Order of two Bloch levels at Γ in an orthorhombic lattice with space group Pban

A particle in the infinite continuum has H = −∇² + V, with

V = −0.8 C₁ − 0.6 C₂ + C₃ − 0.6 C₄
C₁ = cos z
C₂ = sin x sin y
C₃ = sin x sin y cos z
C₄ = cos x sin 2y sin z

The coordinates are the phases bᵢ·r of the cell's reciprocal basis, so ∇² = ∂x² + 0.75∂y² + 1.25∂z², with energies in units of ħ²b₁²/2m. Reciprocal vectors G = (h, j, l) have integer entries, and |G|² = h² + 0.75j² + 1.25l².

At Bloch vector k = (0, 0, 0), sector A is even under (x, y, z) → (x + π, −y, z), and odd under (−x, y + π, z) and (x + π, y + π, −z). Sector B is odd under (−x, y + π, z), (x + π, −y, z) and (−x, −y, −z). Bound their lowest levels, E_A and E_B, and Δ = E_B − E_A.

Bounds are rounded outwards (lower ones down, upper ones up). Percentages, and bounds on Δ for this V, come from the printed numbers.

Term by term V ≥ −(0.8×1 + 0.6×1 + 1×1 + 0.6×1) = −3, and subdividing the cell proves V ≥ v = −1.21.

Sector A has symmetrized waves of kinetic energy 0.75, 2, 3, …, of which ten are needed.

function | kinetic energy t | mean square
f₁ = cos y | 0.75 | 1/2
f₂ = cos y cos z | 2 | 1/4
f₃ = cos x sin y sin z | 3 | 1/8
f₄ = sin x sin 2y | 4 | 1/4
f₅ = sin x sin 2y cos z | 5.25 | 1/8
f₆ = cos y cos 2z | 5.75 | 1/4
f₇ = cos x sin y sin 2z | 6.75 | 1/8
f₈ = cos x sin 3y sin z | 9 | 1/8
f₉ = sin x sin 2y cos 2z | 9 | 1/8
f₁₀ = cos x sin 3y sin 2z | 12.75 | 1/8

C₁f₁ = f₂
C₂f₁ = (1/2) f₄
C₃f₁ = (1/2) f₅
C₄f₁ = (1/2) f₃ + (1/2) f₈
Vf₁ = −0.8 f₂ − 0.3 f₃ − 0.3 f₄ + 0.5 f₅ − 0.3 f₈
C₁f₂ = (1/2) f₁ + (1/2) f₆
C₂f₂ = (1/2) f₅
C₃f₂ = (1/4) f₄ + (1/4) f₉
C₄f₂ = (1/4) f₇ + (1/4) f₁₀
Vf₂ = −0.4 f₁ + 0.25 f₄ − 0.3 f₅ − 0.4 f₆ − 0.15 f₇ + 0.25 f₉ − 0.15 f₁₀

So f₁ has energy θ = 0.75, and squared couplings (after normalization) w₂ = 0.8²/2 = 0.32, w₃ = 0.3²/4 = 0.0225, w₄ = 0.3²/2 = 0.045, w₅ = 0.5²/4 = 0.0625 and w₈ = 0.3²/4 = 0.0225. Orthogonal to f₁ and f₂, H ≥ t + v ≥ 3 − 1.21 = 1.79. So E = 0.495 is a lower bound if the Schur complement of H − E on f₁ and f₂ is nonnegative. Each other function lowers that by at most the product of its couplings over t + v − E, which leaves 1/2 × [[a, b], [b, c]], with
a = 0.255 − 0.0225/1.295 − 0.045/2.295 − 0.0625/3.545 − 0.0225/7.295 ≥ 0.1973
c = 0.7525 − 0.03125/2.295 − 0.0225/3.545 − 0.08/4.045 − 0.005625/5.045 − 0.015625/7.295 − 0.005625/11.045 ≥ 0.7089
|b| = |−0.4 + 0.0375/2.295 + 0.0375/3.545| ≤ 0.3731
As a > 0 and ac ≥ b², E_A ≥ 0.495. From above, f₁ + u f₂ has energy (0.75 − 0.8 u + u²)/(1 + 0.5 u²), and u = 0.54 gives E_A ≤ 0.533.

Sector B starts at t = 0.75, 1, 2, …, of which eleven are needed.

function | t | mean square
g₁ = sin y | 0.75 | 1/2
g₂ = sin x | 1 | 1/2
g₃ = sin y cos z | 2 | 1/4
g₄ = sin x cos z | 2.25 | 1/4
g₅ = cos x cos y sin z | 3 | 1/8
g₆ = sin x cos 2y | 4 | 1/4
g₇ = cos 2x sin y | 4.75 | 1/4
g₈ = sin x cos 2y cos z | 5.25 | 1/8
g₉ = cos 2x sin y cos z | 6 | 1/8
g₁₀ = sin 2x sin 2y sin z | 8.25 | 1/8
g₁₁ = cos x cos 3y sin z | 9 | 1/8

C₁g₁ = g₃
C₂g₁ = (1/2) g₂ − (1/2) g₆
C₃g₁ = (1/2) g₄ − (1/2) g₈
C₄g₁ = (1/2) g₅ − (1/2) g₁₁
Vg₁ = −0.3 g₂ − 0.8 g₃ + 0.5 g₄ − 0.3 g₅ + 0.3 g₆ − 0.5 g₈ + 0.3 g₁₁
C₁g₂ = g₄
C₂g₂ = (1/2) g₁ − (1/2) g₇
C₃g₂ = (1/2) g₃ − (1/2) g₉
C₄g₂ = (1/2) g₁₀
Vg₂ = −0.3 g₁ + 0.5 g₃ − 0.8 g₄ + 0.3 g₇ − 0.5 g₉ − 0.3 g₁₀

Here θ = 0.75, and w₂ = 0.3² = 0.09, w₃ = 0.8²/2 = 0.32, w₄ = 0.5²/2 = 0.125, w₅ = 0.3²/4 = 0.0225, w₆ = 0.3²/2 = 0.045, w₈ = 0.5²/4 = 0.0625 and w₁₁ = 0.3²/4 = 0.0225. Keeping g₁ and g₂, with E = 0.05 below 2 − 1.21:
a = 0.7 − 0.32/0.74 − 0.125/0.99 − 0.0225/1.74 − 0.045/2.74 − 0.0625/3.99 − 0.0225/7.74 ≥ 0.093
c = 0.95 − 0.125/0.74 − 0.32/0.99 − 0.045/3.49 − 0.0625/4.74 − 0.0225/6.99 ≥ 0.428
|b| = |−0.3 + 0.2/0.74 + 0.2/0.99| ≤ 0.173
As a > 0 and ac ≥ b², E_B ≥ 0.05. From above, g₁ + u g₂ has energy (0.75 − 0.6 u + u²)/(1 + u²), and u = 0.67 gives E_B ≤ 0.56.

So far −0.483 ≤ Δ ≤ 0.065, which leaves the order open. Now let P project on a sector's n functions of least kinetic energy, listed above or not. Ritz's upper bound ignores the rest. Schur's lower bound keeps the couplings to them, but lowers V to −1.21 among them. Aronszajn's lowers W = V + 1.21 ≥ 0 to WP(PWP)⁻¹PW, and also bounds the second level, which Temple's inequality needs.

sector | n | Ritz (upper) | Schur | Aronszajn | Temple | (upper − best lower)/splitting | time
A | 1 | 0.75 | 0.17 | 0.30 | 0.01 | 722% | 5 ms
A | 3 | 0.525 | 0.503 | 0.503 | 0.467 | 35% | 5 ms
A | 7 | 0.5163 | 0.5069 | 0.5074 | 0.4843 | 14% | 5 ms
A | 16 | 0.50911 | 0.50887 | 0.50887 | 0.50753 | 0.39% | 5 ms
A | 37 | 0.5089026 | 0.5088979 | 0.5088979 | 0.5088513 | 0.0075% | 7 ms
A | 83 | 0.50889826 | 0.50889824 | 0.50889824 | 0.50889804 | 3.2×10⁻⁵% | 19 ms
B | 1 | 0.75 | −0.35 | −0.23 | no bound | 1573% | 3 ms
B | 3 | 0.476 | 0.391 | 0.431 | −0.939 | 72% | 3 ms
B | 7 | 0.461 | 0.443 | 0.444 | 0.171 | 27% | 3 ms
B | 18 | 0.44681 | 0.44658 | 0.44659 | 0.43834 | 0.35% | 3 ms
B | 41 | 0.4466155 | 0.4466096 | 0.4466096 | 0.4462556 | 0.0095% | 6 ms
B | 92 | 0.44661005 | 0.44661004 | 0.44661003 | 0.44660928 | 1.6×10⁻⁵% | 17 ms

Hence −0.06228822 ≤ Δ ≤ −0.06228819, and B is lower. Among all the levels at this k (uncertified), E_A is band 3 and E_B is band 2.

First-order perturbation theory gives Δ = 0, missing the splitting. Second order gives 0.75 − 0.32/1.25 − 0.0225/2.25 − 0.045/3.25 − 0.0625/4.5 − 0.0225/8.25 ≈ 0.4535 for A, which is provably too low, by about 89% of |Δ|. For B it gives 0.75 − 0.09/0.25 − 0.32/1.25 − 0.125/1.5 − 0.0225/2.25 − 0.045/3.25 − 0.0625/4.5 − 0.0225/8.25 ≈ 0.0102, which is provably too low, by about 701% of |Δ|.

By Hellmann–Feynman, ⟨C⟩ is a level's slope in that term's amplitude. Every term has mean 0 in f₁ and g₁. The means in the converged states are uncertified, and the last column is proved.

term | mean in state A | in state B | Δ without the term
C₁ | 0.48 | 0.31 | [−0.296, −0.295]
C₂ | 0.01 | 0.27 | [−0.183, −0.182]
C₃ | −0.01 | −0.002 | [−0.196, −0.195]
C₄ | 0.04 | 0.03 | [−0.0630, −0.0629]